Casimir bounds for Ni₈Cu₄ as a 12-site fragment of the simple cubic lattice

Sites 1…6, 11, 12 are Ni²⁺ (s = 1); sites 7, 8, 9, 10 are Cu²⁺ (s = 1/2). H = Σ J Sᵢ·Sⱼ over 16 bonds (model values, cm⁻¹):
J = 60 on 2–7, 3–10, 6–7, 6–9, 8–11, 10–11
J = 40 on 7–8, 7–10, 9–10
J = 10 on 1–2, 1–6, 2–3, 3–4, 4–11, 5–6, 11–12
Bound E₀, the lowest of its 104,976 energies, by splitting H into solvable pieces.

Bounds are rounded outwards (lower ones down, upper ones up). Gaps, the slack and its shares come from the printed numbers.

If H is a sum of pieces, E₀ is at least the sum of their lowest eigenvalues. S(A) sums the spins on the sites A, so S(A)² = Σ s(s+1) + 2Σ Sᵢ·Sⱼ. Two such spins of sizes a and b, coupled to c (written a ⊗ b → c), have S(A)·S(B) = [c(c+1) − a(a+1) − b(b+1)]/2. Images are under (1 4)(2 3)(5 12)(6 11)(7 10)(8 9).

Minimizing each bond, E₀ ≥ −7×10×1×(1 + 1) − 6×60×(1/2)×(1 + 1) − 3×40×(1/2)×(1/2 + 1) = −590. That would need S₆·S(1,5,7,9) = −2×2 − 2×1 = −6, below its minimum −4.

A star is a site with some of its neighbours. A linear program shares the couplings among stars:
  10 S₆·S(1,5,7,9) ≥ −10×1×(3 + 1) = −40; likewise S₁₁·S(4,8,10,12)
  5 S₂·S(1,3,7) ≥ −5×1×(5/2 + 1) = −17.5; likewise S₃·S(2,4,10)
  20 S₇·S(2,6,10) ≥ −20×(1/2)×(5/2 + 1) = −35; likewise S₁₀·S(3,7,11)
  5 S₂·S(1,7) ≥ −5×1×(3/2 + 1) = −12.5; likewise S₃·S(4,10)
  30 S₇·S(2,6) ≥ −30×(1/2)×(2 + 1) = −45; likewise S₁₀·S(3,11)
  40 S₈·S(7,11) ≥ −40×(1/2)×(3/2 + 1) = −50; likewise S₉·S(6,10)
  10 S₆·S₉ ≥ −10×(1/2)×(1 + 1) = −10; likewise S₈·S₁₁
Pairs in several pieces get their full J: 2×5 = 10 on 1–2, 2–3; 30 + 20 + 2×5 = 60 on 2–7; 30 + 20 + 10 = 60 on 6–7; 40 + 2×10 = 60 on 6–9; 2×20 = 40 on 7–10 (and pairs equivalent by symmetry). So E₀ ≥ −2×40 − 2×17.5 − 2×35 − 2×12.5 − 2×45 − 2×50 − 2×10 = −420. Bicliques such as S(1,7)·S(2,6) gain nothing.

Any state's mean energy bounds E₀ from above. A collinear state with 2, 4, 6, 8, 10, 12 down satisfies every bond and gives −6×30 − 10×10 = −280. In a coupled state Sᵢ acts as gᵢS(A) (projection theorem), with g = 1 at first. Joining A to B adds the energy K times the product S(A)·S(B), where K = Σ J gᵢgⱼ over the bonds between them:
  Align S(1,5,7) to 5/2: g = 1/5 for s = 1/2 and 2/5 for s = 1.
  Align S(4,10,12) to 5/2: g = 1/5 for s = 1/2 and 2/5 for s = 1.
  S₃ with S(4,10,12), 1 ⊗ 5/2 → 3/2: product (3.75 − 2 − 8.75)/2 = −3.5, K = 10×(2/5) + 60×(1/5) = 16, energy −56; g scales by (2 − 3.5)/3.75 = −2/5 and 7/5.
  S(3,4,10,12) with S₈, 3/2 ⊗ 1/2 → 2: product (6 − 3.75 − 0.75)/2 = 0.75, K = 0, energy 0; g scales by (3.75 + 0.75)/6 = 3/4 and 1/4.
  S(3,4,8,10,12) with S₁₁, 2 ⊗ 1 → 1: product (2 − 6 − 2)/2 = −3, K = 2×10×(21/50) + 60×(1/4) + 60×(21/100) = 36, energy −108; g scales by (6 − 3)/2 = 3/2 and −1/2.
  S(3,4,8,10,11,12) with S₆, 1 ⊗ 1 → 2: product (6 − 2 − 2)/2 = 1, K = 0, energy 0; g scales by 1/2 and 1/2.
  S(3,4,6,8,10,11,12) with S₉, 2 ⊗ 1/2 → 3/2: product (3.75 − 6 − 0.75)/2 = −1.5, K = 60×(1/2) + 40×(63/400) = 36.3, energy −54.45; g scales by (6 − 1.5)/3.75 = 6/5 and −1/5.
  S₂ with S(3,4,6,8…12), 1 ⊗ 3/2 → 5/2: product (8.75 − 2 − 3.75)/2 = 1.5, K = 10×(−27/100) = −2.7, energy −4.05; g scales by (2 + 1.5)/8.75 = 2/5 and 3/5.
  S(1,5,7) with S(2,3,4,6,8…12), 5/2 ⊗ 5/2 → 0: product (0 − 8.75 − 8.75)/2 = −8.75, K = 10×(2/5)×(2/5) + 2×10×(9/25)×(2/5) + 60×(1/5)×(2/5) + 60×(1/5)×(9/25) + 40×(27/200)×(1/5) + 40×(567/5000)×(1/5) = 15.5872, energy −136.388.
So E₀ ≤ −56 − 108 − 54.45 − 4.05 − 136.388 = −358.888, with S = 0.

method | certified E₀ | relative gap to −382.76
16 bonds | ≥ −590.00 | 54%
+ 56 stars | ≥ −420.00 | 9.7%
+ 5 bicliques | ≥ −420.00 | 9.7%
+ mixtures of S(A)², S(B)², S(A)·S(B) on pairs, ≤ 6 connected sites, stars or bicliques (0.3 s) | ≥ −420.00 | 9.7%
SDP, ⟨O†O⟩ ≥ 0 for O linear in the spins (36 moments, <0.1 s) | ≥ −670.91 | 75%
SDP, O quadratic (1037 moments, 1 s) | ≥ −385.50 | 0.72%
collinear | ≤ −280.00 | 27%
coupled | ≤ −358.88 | 6.2%
matrix-product state (70 multiplets kept, S = 0, 0.8 s) | ≤ −382.76 | 0

Uncertified ⟨Sᵢ·Sⱼ⟩, averaged over images, in the matrix-product state (coupled state in brackets): −1.405 (−1.400) on 1–2, −1.092 (−1.260) on 1–6, −1.069 (−0.405) on 2–3, −0.744 (−0.700) on 2–7, −1.039 (−1.260) on 5–6, −0.649 (−0.630) on 6–7, −0.902 (−0.750) on 6–9, −0.215 (−0.236) on 7–8, −0.219 (−0.198) on 7–10. The last split's slack, −382.76 + 420 = 37.24, divides among its pieces by how far their means in that state (from unrounded correlations) exceed their minima:
piece | mean | minimum | share with images
40 S₈·S(7,11) | −44.7 | −50 | 28%
10 S₆·S(1,5,7,9) | −36.8 | −40 | 17%
30 S₇·S(2,6) | −41.8 | −45 | 17%
20 S₇·S(2,6,10) | −32.24 | −35 | 15%
5 S₂·S(1,7) | −10.74 | −12.5 | 9%
5 S₂·S(1,3,7) | −16.1 | −17.5 | 8%
10 S₆·S₉ | −9.02 | −10 | 5%
Rounding makes the shares total 99%.